When do the charges 9 and −10 bind the state (1,1,0)?

An electron in ℝ³ has H = −½Δ − 9/r_A + 10/r_B in atomic units, with A and B fixed R apart. In ξ = (r_A+r_B)/R and η = (r_B−r_A)/R, that state has axial angular momentum m = 0, one node in ξ and one node in η. We enclose the critical distance R* beyond which its energy E is negative.

Bounds are rounded outwards (lower ones down, upper ones up). Gaps and percentages come from the printed bounds, and the last table's shares are rounded down.

Far apart it is A's n = 3 parabolic state with n₁ = 1 and n₂ = 1, and E ≈ −9/2 + 10/R, whose first two terms cancel at R = 20/9. By scaling, a level once bound stays so as R grows. At zero energy, 2r_Ar_B·H splits into X = −∂(ξ²−1)∂ + Rξ and Y = −∂(1−η²)∂ − 19Rη. The state is bound exactly when X's second eigenvalue α and Y's second β have α + β < 0.
Put κ² = 2R and x = κ(ξ−1). Expand in Laguerre functions, f = e^(−x/2) Σ cₖLₖ(x). X is the diagonal κ(2k+1) + κ²/2 + ¼, plus D†D with D = x d/dx + ½. D†D is a sum of squares, Σ ¼[k·cₖ₋₁ − (k+1)cₖ₊₁]². On series Σ (2l+1)uₗPₗ(η) of Legendre polynomials, Y has the form Σ [(2l+1)(l²+l−19R)uₗ² + 19R(l+1)(uₗ−uₗ₊₁)²]. Dropping squares lowers every eigenvalue, setting coefficients to zero raises it, and the negative pivots of Gaussian elimination count a form's negative eigenvalues. Forms are shown rounded, but their pivots come from the exact ones.

Take κ = 1.75, so R = 1.53125, and drop the squares that reach k ≥ 4 or l ≥ 7. X − 7.9 leaves a tail ≥ 9.63 and
−4.369c₀² − 0.8688c₁² + 2.631c₂² + 6.131c₃² + 0.25c₁² + 0.25(c₀ − 2c₂)² + 0.25(2c₁ − 3c₃)²,
with the pivots −4.12 (c₀), 0.381 (c₁), 3.69 (c₂), 2.48 (c₃), so α ≥ 7.9. Y + 7.9 leaves a tail ≥ 34.8 and this matrix:
l | diagonal | to l+1 | pivot
0 | 7.9 | −29.09 | 7.90
1 | 29.7 | −58.19 | −77.4
2 | 69.5 | −87.28 | 113
3 | 139.3 | −116.4 | 72.0
4 | 251.1 | −145.5 | 63.0
5 | 416.9 | −174.6 | 81.2
6 | 445.0 | – | 69.8
With one negative pivot, β ≥ −7.9, so R* ≥ 1.53125.

Take κ = 1.8, so R = 1.62, and zero the coefficients with k ≥ 4 or l ≥ 7. X − 8.5 leaves the form
−4.83c₀² − 1.23c₁² + 2.37c₂² + 5.97c₃² + 0.25c₁² + 0.25(c₀ − 2c₂)² + 0.25(2c₁ − 3c₃)² + 0.25(3c₂)² + 0.25(4c₃)²,
with the pivots −4.58 (c₀), 0.0200 (c₁), 5.67 (c₂), −100 (c₃), so α < 8.5. Y + 8.5 leaves this matrix:
l | diagonal | to l+1 | pivot
0 | 8.5 | −30.78 | 8.50
1 | 31.5 | −61.56 | −80.0
2 | 72.5 | −92.34 | 120
3 | 143.5 | −123.1 | 72.4
4 | 256.5 | −153.9 | 47.1
5 | 423.5 | −184.7 | −79.6
6 | 656.5 | – | 1085
With 2 negative pivots, β < −8.5, so R* < 1.62.

With R tuned, longer cuts close in on R*:
Laguerre terms | Legendre terms | R* ≥ | R* < | gap/R* | time
3 | 3 | 0.920 | none | – | 4 ms
3 | 5 | 1.26 | 1.73 | 30% | 4 ms
4 | 7 | 1.548 | 1.567 | 1.2% | 5 ms
6 | 9 | 1.56263 | 1.56348 | 0.054% | 7 ms
9 | 9 | 1.56321 | 1.56333 | 0.0077% | 9 ms
13 | 9 | 1.563284 | 1.563302 | 0.0012% | 10 ms
13 | 11 | 1.5632981 | 1.5632997 | 0.00010% | 10 ms
The estimate 20/9 was 42% too large.

Past 1.56, separation at E < 0 encloses the energy:
R | E | share of −9/2, at least | large-R series
1.7 | [−0.122, −0.121] | 2.6% | 1.38
2 | [−0.445, −0.444] | 9.8% | 0.500
2.5 | [−0.985, −0.984] | 21% | −0.500
3.1 | [−1.53, −1.52] | 33% | −1.27
4.7 | [−2.44, −2.43] | 54% | −2.37
7.8 | [−3.24, −3.23] | 71% | −3.22